Bazley's bounds for two anyons with statistics parameter 3/4 in a trap, with dipolar repulsion

Two anyons in a plane gain the phase exp(iπα), α = 3/4, on exchange, and their wavefunction vanishes at contact. They have H = ½(p₁² + p₂² + r₁² + r₂²) + V in oscillator units, with V = 5/r³ at distance r. E is the lowest level with relative angular momentum α and an unexcited centre of mass.

Bounds are rounded outwards (lower ones down, upper ones up). Gaps and other percentages come from the printed numbers.

Write the state as f(r) times the free r^(3/4) exp(−r²/4). On f, H = 11/4 + K + V, and means ⟨…⟩ have the weight r^(5/2) exp(−r²/2). Here Krᵏ = k rᵏ − k(k + 3/2) rᵏ⁻², so Kr² = −7 + 2r². ⟨Krᵏ⟩ = 0 and ⟨r⟩ = μ = √2 Γ(9/4)/Γ(7/4) ≈ 1.743416 give ⟨r⁻³⟩ = (4/5)μ, ⟨r⁻¹⟩ = (2/5)μ, ⟨r²⟩ = 7/2, ⟨r³⟩ = (9/2)μ, ⟨r⁴⟩ = 77/4, ⟨r⁵⟩ = (117/4)μ and ⟨r⁷⟩ = (1989/8)μ.

K has eigenfunctions f₀ = 1 and f₁ = 1 − (2/7)r², at 0 and 2, and ⟨f₁²⟩ = ⟨1 − (4/7)r² + (4/49)r⁴⟩ = 1 − 2 + 11/7 = 4/7. If P projects on the first n, Schwarz's inequality gives Bazley's V ≥ P(PV⁻¹P)⁻¹P. K plus this smaller operator is an n × n matrix with all other levels untouched, so its levels are lower bounds. V⁻¹ = r³/5 needs
⟨f₀|r³|f₀⟩ = ⟨r³⟩ = (9/2)μ
⟨f₀|r³|f₁⟩ = ⟨r³ − (2/7)r⁵⟩ = (9/2)μ − (117/14)μ = −(27/7)μ
⟨f₁|r³|f₁⟩ = ⟨r³ − (4/7)r⁵ + (4/49)r⁷⟩ = (9/2)μ − (117/7)μ + (1989/98)μ = (396/49)μ.
Normalized, V⁻¹ ≈ [[1.569, −1.779], [−1.779, 4.931]], which is inverted before rounding.
n = 1 gives the level 5/((9/2)μ) ≈ 0.637 < 2, so E − 11/4 ≥ 0.637.
For n = 2, inverting and adding K gives [[1.0785, 0.3891], [0.3891, 2.3432]], with lowest eigenvalue 1.71085 − √(0.63235² + 0.3891²) ≈ 0.968 < 4, so E − 11/4 ≥ 0.968.

From above, ⟨1/r³ − (2/7)/r⟩ = (4/5)μ − (4/35)μ = (24/35)μ and ⟨1/r³ − (4/7)/r + (4/49)r⟩ = (4/5)μ − (8/35)μ + (4/49)μ = (32/49)μ give the Ritz matrix [[6.974, 7.907], [7.907, 11.962]], with lowest eigenvalue 9.468 − √(2.494² + 7.907²) ≈ 1.177. Here are the bounds on E − 11/4, with gaps relative to V's shift of this level, about 1.12.
n | lower | upper | gap
1 | 0.637 | 6.974 | 566%
2 | 0.968 | 1.177 | 19%
4 | 1.100 | 1.128 | 2.5%
8 | 1.1223 | 1.1247 | 0.21%
16 | 1.12383 | 1.12447 | 0.057%
32 | 1.12386 | 1.12409 | 0.021%
The last step divides the gap by 0.057/0.021 ≈ 2.7, and 37% of the rest is the lower bound's, measured from the middle of the final enclosure. Inner projections and Rayleigh–Ritz on 24 powers of r, odd ones included (0.20 s), give 1.123945539 ≤ E − 11/4 ≤ 1.123945578. Altogether 3.873945539 ≤ E ≤ 3.873945578.